Stretching zero-point energy of (E)-1-bromopropene

Consider the 8 bonds of (E)-1-bromopropene (SMILES C/C=C/Br), leaving out all other motion: 1 is C–Br (1.901 Å, a = 1.62 Å⁻¹); 2 is C–C (1.334 Å, a = 1.86 Å⁻¹); 3 is C–C (1.501 Å, a = 1.76 Å⁻¹); 4 is C–H (1.093 Å, a = 1.93 Å⁻¹); 5 is C–H (1.096 Å, a = 1.92 Å⁻¹); 6 and 7 are C–H (1.104 Å, a = 1.95 Å⁻¹); 8 is C–H (1.101 Å, a = 1.93 Å⁻¹). With Δrᵢ a bond's extension and aᵢ its Morse parameter, let xᵢ = aᵢΔrᵢ ∈ ℝ, pᵢ = −i∂/∂xᵢ and yᵢ = 1 − exp(−xᵢ). Wilson's kinetic matrix and B3LYP/def2-SVP force constants, rounded and without couplings under 0.4%, give symmetric matrices g and f. In cm⁻¹, H = p·gp + y·fy, with

p·gp = 4.25p₁² + 9.72p₂² + 8.7p₃² + 67.5(p₄² + p₈²) + 66.8p₅² + 68.9(p₆² + p₇²) − 4.7p₁p₂ − 3.4(p₁p₄ + p₃p₆ + p₃p₇) − 5.1p₂p₃ − 5.6p₂p₄ − 4.9p₂p₅ − 4.3p₃p₅ − 3.6p₃p₈ − 3p₆p₇ − 3.3(p₆p₈ + p₇p₈),
y·fy = 29600y₁² + 71300y₂² + 39500y₃² + 38000y₄² + 37500y₅² + 34300(y₆² + y₇²) + 35900y₈² + 6400y₁y₂ + 800y₁y₄ + 4100y₂y₃ + 680y₂y₄ + 920y₂y₅ + 1100y₃y₅ + 1700(y₃y₆ + y₃y₇) + 880y₃y₈ + 520y₆y₇ + 280(y₆y₈ + y₇y₈).

Bound its lowest eigenvalue E. All claims are about this model, not about experiment.

Bounds, including any figure marked "at least", are rounded outwards (lower ones down, upper ones up); within lower bounds, ε and d·η/2 are rounded up, and the bonds' energies down. The percentages below come from the printed numbers.

Uncoupled, each bond would be a Morse oscillator with energy √(gᵢᵢfᵢᵢ) − gᵢᵢ/4, in all 353.620 + 830.058 + 584.042 + 1584.687 + 1566.019 + 2·1520.068 + 1539.804 = 9498.366. Since |2gᵢⱼpᵢpⱼ| ≤ ε(gᵢᵢpᵢ² + gⱼⱼpⱼ²) for ε = |gᵢⱼ|/√(gᵢᵢgⱼⱼ), and likewise for f, paying for the cross terms leaves the shares (0.533, 0.149, 0.417, 0.789, 0.813, 0.883, 0.883, 0.875) of the gᵢᵢ and (0.918, 0.875, 0.886, 0.981, 0.976, 0.964, 0.964, 0.98) of the fᵢᵢ. So E ≥ 247.53 + 300.22 + 355.41 + 1395.7 + 1396.27 + 2·1403.11 + 1426.73 = 7928.08, and with one quantum in bond 1 the next level is at least 8419.75.

Completing a square with any vector field F(x) gives p·gp ≥ div F − F·g⁻¹F. Take F = N(y − η) for a matrix N with diagonal d, so that div F = Σdᵢ(1 − yᵢ), and put η = f⁻¹d/2. What remains is a quadratic form, and

E ≥ tr N − d·η/2 whenever f − Nᵀg⁻¹N ⪰ 0.

For N = diag(204.7, 482.6, 358.8, 1467.3, 1455, 1470.8, 1470.8, 1478.2) that matrix has the pivots 17700, 38200, 21600, 3300, 2750, 2310, 1870, 8.43, and E ≥ 8388.2 − 75.86. The choice N = √(gf) makes the matrix vanish. Its trace is half the sum of the harmonic frequencies 639.1, 1088.8, 1684.9, 3026.8, 3096.1, 3136.6, 3168.9, 3209.2, which before their rounding is at least 9525.21. It has d = (334.19, 812.35, 569.18, 1599.79, 1580.89, 1536.45, 1536.45, 1555.91) and η = (0.00481, 0.00509, 0.00546, 0.0210, 0.0209, 0.0220, 0.0220, 0.0214), whose unrounded values give d·η/2 ≤ 88.23.

From above, take the product of exp(−bᵢ(1 − mᵢ)xᵢ + bᵢyᵢ), with b = (83.45, 85.65, 67.38, 23.73, 23.69, 22.31, 22.31, 23.06) and means ⟨y⟩ = m = (0.00514, 0.00521, 0.00567, 0.021, 0.021, 0.022, 0.022, 0.0214). Its energy is 4705.61 (kinetic) + 4706.01 (variances) + 88.66 (m·fm). Ritz's method multiplies it by polynomials in y. Each distance below is to the best opposite bound, 9436.98 or 9437.18, relative to the anharmonic correction 88.23.

method | bound | distance | time
N diagonal | ≥ 8312.34 | 1270% | 50 ms
N on bonds that meet (32 entries) | ≥ 9412.6 | 28% | 50 ms
N full (64 entries) | ≥ 9436.98 | 0.23% | 20 ms
degree 0 (1 function) | ≤ 9500.3 | 72% | 60 ms
degree 2 (45 functions) | ≤ 9440.6 | 4.1% | 70 ms
degree 4 (495 functions) | ≤ 9437.36 | 0.43% | 90 ms
degree 6 (3003 functions) | ≤ 9437.18 | 0.23% | 200 ms

Temple's inequality cannot start, since 8419.75 is 1020 below the trial energy. So 9436.98 ≤ E ≤ 9437.18 for (E)-1-bromopropene, and the uncoupled value is too high by at least 61.

Forcing some entries of N to zero, and maximizing its trace again, shows what the 5 kinds of pair with the largest |NᵢⱼNⱼᵢ| are worth; the loss is the fall in the lower bound. Couplings are relative to the geometric mean of the diagonal, and the correlation of the y's is the Ritz state's.

pairs | bonds | in g | in f | correlation | loss
(2,3) | C–C, C–C | −0.277 | 0.039 | −0.163 | 170
(1,2) | C–Br, C–C | −0.366 | 0.070 | −0.212 | 170
(2,4) | C–C, C–H | −0.109 | 0.007 | −0.056 | 100
(2,5) | C–C, C–H | −0.096 | 0.009 | −0.051 | 81
(3,5) | C–C, C–H | −0.089 | 0.014 | −0.048 | 69

For other masses, recalculate the full N, and the Ritz value at degree 6 with b and m adapted to the new g. A deuteron on bond 4 makes g₄₄ = 36.37 and 9013.84 ≤ E ≤ 9014.06. A deuteron on bond 5 makes g₅₅ = 35.99 and 9019.45 ≤ E ≤ 9019.66. A deuteron on bond 6 makes g₆₆ = 37.12 and 9034.58 ≤ E ≤ 9034.78. A deuteron on bond 8 makes g₈₈ = 36.37 and 9029.32 ≤ E ≤ 9029.52. In this model deuterium therefore prefers bond 4 (C–H), by at least 5.3 cm⁻¹.

Gaps and ratios use the printed bounds unless stated. Intermediate decimals and uncertified values are each rounded from full precision. The final lower bound is that of the full N, kept to eight decimals.